Foreseeing from small pieces where a 2-RDM bound needs help: 10 electrons in 8 orbitals of methanethiol

Methanethiol (CH₄S, SMILES CS). Bond lengths in Å: C–S 1.82; C–H4 1.08; S–H6 1.33. We keep 10 electrons in 8 localized RHF/6-31G orbitals, and freeze the other 16. Filled in the mean field: 1 = σ(S–H6), 2 = σ(C–H4), 3 = σ(C–S), 4 = sp(S), 5 = p(S). Empty: 6 = σ*(C–S), 7 = σ*(S–H6), 8 = σ*(C–H4).

H = Σ h_pq E_pq + ½ Σ (pq|rs)(E_pq E_rs − δ_qr E_ps), where E_pq = a_p†a_q + b_p†b_q, and a and b annihilate up and down electrons. Our bounds are for this finite model, defined by these rounded integrals, with h_pq = h_qp, (pq|rs) = (qp|rs) = (rs|pq) and all others zero. Repulsion integrals under 15 were replaced by their mean field. All energies are in millihartree.
h11 = −3873, h22 = −3430, h33 = −4147, h44 = −3922, h55 = −3622, h66 = −3399, h77 = −3126, h88 = −2531, h12 = 27, h13 = −154, h14 = −229, h16 = 69, h17 = −411, h18 = −16, h23 = −146, h24 = −20, h26 = −117, h27 = −25, h28 = −292, h34 = −217, h36 = 206, h37 = −35, h38 = −46, h46 = 158, h47 = −39, h67 = −52, h68 = −6, h78 = 4
(11|11) = 608, (11|22) = 201, (11|33) = 350, (11|44) = 368, (11|55) = 390, (11|66) = 336, (11|77) = 542, (11|88) = 203, (22|22) = 685, (22|33) = 384, (22|44) = 221, (22|55) = 229, (22|66) = 393, (22|77) = 208, (22|88) = 634, (33|33) = 576, (33|44) = 366, (33|55) = 383, (33|66) = 510, (33|77) = 344, (33|88) = 380, (44|44) = 575, (44|55) = 455, (44|66) = 369, (44|77) = 386, (44|88) = 216, (55|55) = 467, (55|66) = 364, (55|77) = 380, (55|88) = 225, (66|66) = 498, (66|77) = 330, (66|88) = 391, (77|77) = 529, (77|88) = 207, (88|88) = 635
(13|13) = 16, (14|14) = 23, (15|15) = 27, (16|16) = 16, (17|17) = 140, (23|23) = 17, (26|26) = 21, (28|28) = 157, (34|34) = 25, (35|35) = 25, (36|36) = 130, (37|37) = 15, (38|38) = 16, (45|45) = 82, (46|46) = 43, (47|47) = 47, (56|56) = 18, (57|57) = 19, (68|68) = 20
(11|13) = 18, (11|14) = 34, (11|17) = −50, (11|18) = 16, (11|28) = 28, (11|36) = −70, (11|37) = 27, (11|47) = 63, (22|16) = −16, (22|17) = 27, (22|23) = 20, (22|27) = 25, (22|36) = 110, (22|38) = 23, (22|46) = −39, (22|47) = −16, (33|13) = 22, (33|16) = −27, (33|17) = 62, (33|23) = 22, (33|26) = 26, (33|28) = 79, (33|34) = 36, (33|36) = 31, (33|46) = −57, (44|16) = 16, (44|17) = 92, (44|26) = 16, (44|28) = 16, (44|36) = −96, (44|37) = −17, (44|46) = 19, (44|47) = −25, (44|67) = 26, (55|14) = 21, (55|17) = 73, (55|26) = 16, (55|28) = 23, (55|34) = 19, (55|36) = −78, (66|16) = −18, (66|17) = 59, (66|23) = 16, (66|26) = 19, (66|28) = 89, (66|34) = 17, (66|36) = 48, (66|46) = −38, (77|14) = 16, (77|17) = −58, (77|28) = 24, (77|36) = −68, (77|37) = 18, (77|47) = 41, (88|16) = −17, (88|17) = 24, (88|27) = 23, (88|28) = −21, (88|36) = 113, (88|38) = 17, (88|46) = −38
(14|17) = 15, (14|46) = 15, (14|47) = 28, (15|45) = 24, (15|57) = 20, (17|36) = −26, (17|47) = −16, (23|26) = 17, (23|68) = 15, (26|68) = 17, (28|36) = 45, (34|46) = −29, (34|47) = −16, (35|45) = 22, (35|56) = −19, (38|68) = 16, (45|56) = −15, (45|57) = 15, (46|47) = 19

We want to raise a lower bound on the energy E of the lowest singlet. In a large molecule, trying every condition would be too slow. Can small pieces of it, as in the method of increments, tell us which to add? The variational 2-RDM (two-electron reduced density matrix) lower bound, or bootstrap, is a semidefinite program. Its unknowns are the one- and two-body moments (expectation values), and it minimizes ⟨H⟩ under conditions that the true state meets. The moments that it finds, the minimizer, need not be those of any state. They can be taken real, and averaged over spin rotations and the changes of orbitals' signs that leave H unchanged. We start with the sum rules ⟨N⟩ = 10, ⟨E_pq N⟩ = 10⟨E_pq⟩ and ⟨S²⟩ = 0, and with ⟨O†O⟩ ≥ 0 for every O that removes two electrons (the P condition), adds two (Q) or moves one (G). At each step we try several further conditions, and keep the cheapest that gains at least half as much as the best.

For orbital 1, say, α1 = a1†a1, β1 = b1†b1, α1′ = 1 − α1, n1 = E11, m1 = 2 − n1, S1 is its spin, and z1 and s1 project on zero and single occupation. A configuration lists the number of electrons in each orbital. The upper bound comes from a truncated configuration-interaction (CI) trial state, here multireference CISD (up to two electrons moved from 22222000, 02222020 or 22022200), at −22171.112. Its main configurations, with their weights rounded down, are 22222000 96.3%, 02222020 1.0%, 22022200 0.97%, 20222002 0.77%, 21122101 0.18%, 12212020 0.13%. We build several such states with the help of full CI, which is affordable here, and pick one with a small error. Full CI also guides the search, by showing how much is left to gain. Numbers are computed in floating point unless they are called proved. Proved bounds are rounded outwards. Unproved energies and gains can be off by 1 in their last digit, as we round them so that they add up. Working uses the printed numbers, an expectation value given without working uses the unrounded moments, and a 0 may be a small number rounded.

We group each empty orbital with the filled one with which it has the largest exchange integral (pq|pq), which gives {1,7}, {2,8}, {3,6}, {4} and {5}. A piece is a few of these groups, with the other orbitals frozen at their mean-field occupations. P, Q and G are exact for two electrons or two holes, so the error starts with pairs of groups. We compare them with the lowest singlet of each such piece that has two to four empty orbitals.
piece | filled orbitals | largest integral that excites both | gap
{1,2,7,8} | σ(S–H6) and σ(C–H4) | none | 0.086
{1,3,6,7} | σ(S–H6) and σ(C–S) | (17|36) = −26 | 0.475
{2,3,6,8} | σ(C–H4) and σ(C–S) | (28|36) = 45 | 0.689
If these errors simply added, the whole bound's would be 1.250.

Step 1. P, Q and G give −22173.555, which leaves a gap of 2.443. We show a few of the moments, rounded, in units of 10⁻⁴. We mostly pick ones that differ a lot from the trial state's, or that a test below depends on.
moment | meaning | trial state | minimizer
m2n6 | holes in σ(C–H4) times electrons in σ*(C–S) | 32 | 92
m2n7 | holes in σ(C–H4) times electrons in σ*(S–H6) | 4 | 203
m2n8 | holes in σ(C–H4) times electrons in σ*(C–H4) | 339 | 370
n7n8 | electrons in σ*(S–H6) times electrons in σ*(C–H4) | 4 | 190
E82² | a pair from σ(C–H4) to σ*(C–H4) | −1769 | −1819
E86² | a pair from σ*(C–S) to σ*(C–H4) | 36 | 83
E62E83 | electrons from σ(C–H4) to σ*(C–S) and from σ(C–S) to σ*(C–H4) | 354 | 232
Against the trial state, the minimizer changes the terms of H that move no electrons by +4.37. Among the others, it saves most on moving a pair from σ(C–H4) to σ*(C–H4) (−0.78), then two electrons from σ(C–H4) and σ(C–S) to σ*(C–S) and σ*(C–H4) (−0.63), then a pair from sp(S) to σ*(C–S) (−0.53).
With K = n6 + n7 + n8 electrons excited, ⟨K(K − 1)⟩/⟨K⟩ would be 1 for double excitations alone. It is 1.04 in the trial state and 1.95 in the minimizer, whose excitations come in larger bunches.

To find the numbered tests, we scan thousands of simple inequalities at the minimizer, and pick a few that it breaks, favouring short ones with a large estimated gain.

(1) X = α6 + α8 − α2′ takes integer values, so X(X − 1) ≥ 0.
⟨½X(X − 1)⟩ = ⟨α2′ − α2′α6 − α2′α8 + α6α8⟩ = 98 − 22 − 97 + 15 = −6, which is impossible. The trial state gives 0.1.

Erdahl's T1 condition is ⟨O†O + OO†⟩ ≥ 0 for any sum O of products of three annihilators. The three-body terms cancel.
(2) This tests the amplitude for moving a pair from σ*(C–S) to σ*(C–H4) with the T1 operators u = a2a8b8 and v = a2a6b6, writing (u,v) for ⟨u†v + vu†⟩.
(u,u) = ⟨α2α8β8 + α2′α8′β8′⟩ = ⟨α2′ − α2′α8 − α2′β8 + α8β8⟩ = 98 − 97 − 88 + 88 = 1
(v,v) = ⟨α2α6β6 + α2′α6′β6′⟩ = ⟨α2′ − α2′α6 − α2′β6 + α6β6⟩ = 98 − 22 − 24 + 136 = 188
(u,v) = ⟨a8†b8†b6a6⟩ = 42
For O = 7u − v, (O,O) = 49(1) + 188 − 14(42) = −351, which is impossible. The trial state gives 96.

T2 is like T1, but for products of a creator followed by two annihilators. Braces limit O to some orbitals. Doublet or quartet limits O to that spin. We can ask that a few orbitals have a positive reduced density matrix, with only the electron numbers and spins that the other orbitals can complete. Its higher moments are new unknowns, shared with any other condition on those orbitals.
A condition's cost is its number of Lagrange multipliers: one for an equation or inequality, and r(r + 1)/2 for each spin block with r rows, which makes 6304 for P, Q and G. Its gain is the rise in the bound when we add it and solve again. Its gain in its piece is defined in the same way, for the piece made of its own orbitals, with the conditions kept so far that lie there.
condition | cost | gain in its piece | gain
T1 on {1,3,6,7} | 220 | 0.465 | 0.068
T1 on {2,3,6,8} | 220 | 0.632 | 0.495
quartet T2 on {1,2,7,8} | 300 | 0.044 | 0.052
quartet T2 on {1,3,6,7} | 300 | 0.465 | 0.244
density matrix of {1,2,7,8} | 902 | 0.086 | 0.141
density matrix of {2,3,6,8} | 902 | 0.689 | 0.662
We keep T1 on {2,3,6,8}, and the gap falls to 1.948.

Step 2.
moment | meaning | trial state | minimizer
m1m2 | holes in σ(S–H6) times holes in σ(C–H4) | 4 | 167
m1m3 | holes in σ(S–H6) times holes in σ(C–S) | 15 | 81
m2n7 | holes in σ(C–H4) times electrons in σ*(S–H6) | 4 | 188
m2n8 | holes in σ(C–H4) times electrons in σ*(C–H4) | 339 | 356
E82² | a pair from σ(C–H4) to σ*(C–H4) | −1769 | −1807
⟨K(K − 1)⟩/⟨K⟩ is 1.88, against 1.04 in the trial state.

The negative eigenvalues of the whole T1 matrix, over spin orbitals, add up to −611 in those units, with most weight on products of the orbitals 278 (9%), 136 (6%), 167 (6%) and 178 (5%). Those of T2 add up to −3586, led by 7†36 (4%), 6†17 (3%), 3†17 (3%) and 7†17 (3%).

(3) This tests the amplitude for moving an electron from σ(C–H4) to σ*(S–H6) with the T1 operators u = a2b7a8, v = a2b2a8 and w = a3b3a8.
(u,u) = ⟨α2β7α8 + α2′β7′α8′⟩ = ⟨α2′ − α2′β7 − α2′α8 + β7α8⟩ = 97 − 47 − 94 + 39 = −5, which is already impossible
(v,v) = ⟨α2β2α8 + α2′β2′α8′⟩ = ⟨α8 + α2′β2′ − α2′α8 − β2′α8⟩ = 97 + 85 − 94 − 84 = 4
(w,w) = ⟨α3β3α8 + α3′β3′α8′⟩ = ⟨α8 + α3′β3′ − α3′α8 − β3′α8⟩ = 97 + 111 − 9 − 11 = 188
(u,v) = ⟨−b7†b2α2′ + b7†b2α8⟩ = −1 + (−5) = −6
(u,w) = ⟨a2†b7†b3a3⟩ = 0
(v,w) = ⟨a3†b3†b2a2⟩ = 26
For O = 11u + 7v − w, (O,O) = 121(−5) + 49(4) + 188 + 154(−6) − 22(0) − 14(26) = −1509, which is impossible. The trial state gives 285.

(4) This tests the amplitude for moving a pair from σ(S–H6) to σ(C–S) with the T2 operators u = b3†a1b7, v = b1†a3b7 and w = b6†a7b7.
(u,u) = ⟨α1β3′β7 + α1′β3β7′⟩ = ⟨α1′ − α1′β3′ − α1′β7 + β3′β7⟩ = 124 − 22 − 122 + 22 = 2
(v,v) = ⟨β1′α3β7 + β1α3′β7′⟩ = ⟨α3′ − β1′α3′ + β1′β7 − α3′β7⟩ = 127 − 22 + 123 − 25 = 203
(w,w) = ⟨β6′α7β7 + β6α7′β7′⟩ = ⟨β6 − β6α7 − β6β7 + α7β7⟩ = 148 − 40 − 36 + 143 = 215
(u,v) = ⟨−a3†b3†b1a1⟩ = −49
(u,w) = ⟨−a7†b3†b6a1⟩ = 33
(v,w) = ⟨−a7†b1†b6a3⟩ = −2
For O = 9u + 2v − w, (O,O) = 81(2) + 4(203) + 215 + 36(−49) − 18(33) − 4(−2) = −1161, which is impossible. The trial state gives 529.

condition | cost | gain in its piece | gain
T1 on {1,2,7,8} | 220 | 0.044 | 0.032
T1 on {1,3,6,7} | 220 | 0.465 | 0.117
quartet T2 on {1,2,7,8} | 300 | 0.044 | 0.040
quartet T2 on {2,3,6,8} | 300 | 0.000 | 0.036
T1 on {2,3,5,6,8} | 875 | 0.060 | 0.004
density matrix of {1,3,6,7} | 902 | 0.475 | 0.573
density matrix of {2,3,6,8} | 902 | 0.057 | 0.167
quartet T2 on {2,3,5,6,8} | 1275 | 0.098 | 0.039
The last addition has raised the gain of T1 on {1,3,6,7} from 0.068 to 0.117. We keep the density matrix of {1,3,6,7}, and the gap falls to 1.375.

Step 3.
moment | meaning | trial state | minimizer
m2n7 | holes in σ(C–H4) times electrons in σ*(S–H6) | 4 | 149
n7n8 | electrons in σ*(S–H6) times electrons in σ*(C–H4) | 4 | 156
E82² | a pair from σ(C–H4) to σ*(C–H4) | −1769 | −1813
E72n8 | an electron from σ(C–H4) to σ*(S–H6), times electrons in σ*(C–H4) | 0 | −20
E62E83 | electrons from σ(C–H4) to σ*(C–S) and from σ(C–S) to σ*(C–H4) | 354 | 302
⟨K(K − 1)⟩/⟨K⟩ is 1.63, against 1.04 in the trial state.

(5) This tests the amplitude for moving an electron from σ(C–H4) to σ*(S–H6) with the T2 operators u = b2†a2a8 and v = b7†a2a8.
(u,u) = ⟨α2β2′α8 + α2′β2α8′⟩ = ⟨α2′ − α2′β2′ − α2′α8 + β2′α8⟩ = 98 − 86 − 95 + 85 = 2
(v,v) = ⟨α2β7′α8 + α2′β7α8′⟩ = ⟨α8 + α2′β7 − α2′α8 − β7α8⟩ = 98 + 36 − 95 − 38 = 1
(u,v) = ⟨b7†b2α2′ − b7†b2α8⟩ = 1 − (−6) = 7
For O = u − v, (O,O) = 2 + 1 − 2(7) = −11, which is impossible. The trial state gives 2.5.

T2′ extends T2 by letting each of its two squares add its own single annihilators, on any of the same orbitals, to O.
From here on, if no candidate gains much, we also try T2′ on one or two pieces of three groups, which we pick by an estimate on the whole molecule.
condition | cost | gain in its piece | gain
T1 on {1,3,6,7} | 220 | 0.000 | 0.000
density matrix of {1,2,7,8} | 902 | 0.086 | 0.133
density matrix of {2,3,6,8} | 902 | 0.057 | 0.168
quartet T2 on {1,3,5,6,7} | 1275 | 0.000 | 0.001
quartet T2 on {2,3,5,6,8} | 1275 | 0.098 | 0.044
T2′ on {1,3,4,6,7} | 10455 | 0.186 | 0.242
T2′ on {1,2,3,6,7,8} | 30201 | 0.409 | 0.503
The last addition has cut the gain of T1 on {1,3,6,7} from 0.117 to 0.000. We keep T2′ on {1,2,3,6,7,8}, and the gap falls to 0.872.

Step 4. The unit is now 10⁻⁵.
moment | meaning | trial state | minimizer
m4 | holes in sp(S) | 621 | 728
z5 | p(S) empty | 39 | 51
n6n7 | electrons in σ*(C–S) times electrons in σ*(S–H6) | 192 | 450
S5·S6 | spin correlation of p(S) and σ*(C–S) | 0 | −9
E82² | a pair from σ(C–H4) to σ*(C–H4) | −17693 | −17965
Against the trial state, the minimizer changes the terms of H that move no electrons by +2.38. Among the others, it saves most on moving a pair from σ(C–H4) to σ*(C–H4) (−0.43), then a pair from sp(S) to σ*(C–S) (−0.35), then an electron from σ(C–S) to sp(S) (−0.27).

The negative eigenvalues of T1 add up to −352, led by 366 (17%), 477 (13%), 466 (9%) and 177 (9%). Those of T2 add up to −3364, led by 3†36 (3%), 4†36 (3%), 4†17 (3%) and 8†28 (3%).

(6) The spin of σ*(C–S) can couple to p(S) only while that holds one electron, and S5·S6 is −¾ in a singlet and ¼ in a triplet. So S5·S6 ≥ −¾ s5.
⟨¾ s5 + S5·S6⟩ = ¾(1) + (−9) = −8.25, which is impossible. The trial state gives 0.

condition | cost | gain in its piece | gain
density matrix of {1,2,7,8} | 902 | 0.086 | 0.000
T2′ on {2,3,6,8} | 2928 | 0.056 | 0.000
quartet T2 on {1,2,3,6,7,8} | 4095 | 0.000 | 0.000
T2′ on {1,2,5,7,8} | 10455 | 0.086 | 0.002
T2′ on {1,3,4,6,7} | 10455 | 0.186 | 0.218
T2′ on {2,3,4,6,8} | 10455 | 0.211 | 0.013
We keep T2′ on {1,3,4,6,7}, and the gap falls to 0.654.

In one more step we solve with 9 conditions, but the one that we would keep narrows the gap by only 3%. We stop without it.

At three of the four steps, a condition with the largest gain in its piece also gained most in the whole. These four additions cost 41778. Leaving out each addition in turn would lose 0.013, 0.009, 0.479 and 0.218. For comparison, P, Q and G would leave 1.006 with all of T1 at a cost of 15792, or 0.253 with all of T2′ at a cost of 164856.

For the conditions that we kept, the Lagrange multipliers write H as a constant plus terms with nonnegative expectation values (a sum-of-squares certificate, too long to print). Rounding them and the trial state, checking in exact arithmetic and rounding the result outwards proves −22171.766 ≤ E ≤ −22171.111.
Evaluating the certificate in the trial state shows where the remaining gap is, rounded so as to add up: 0.067 in P, 0.073 in Q, 0.176 in G, 0.003 in T1 on {2,3,6,8}, 0.018 in the density matrix of {1,3,6,7}, 0.201 in T2′ on {1,2,3,6,7,8} and 0.116 in T2′ on {1,3,4,6,7}. Full CI gives −22171.324, so 0.212 of the gap is the trial state's own error.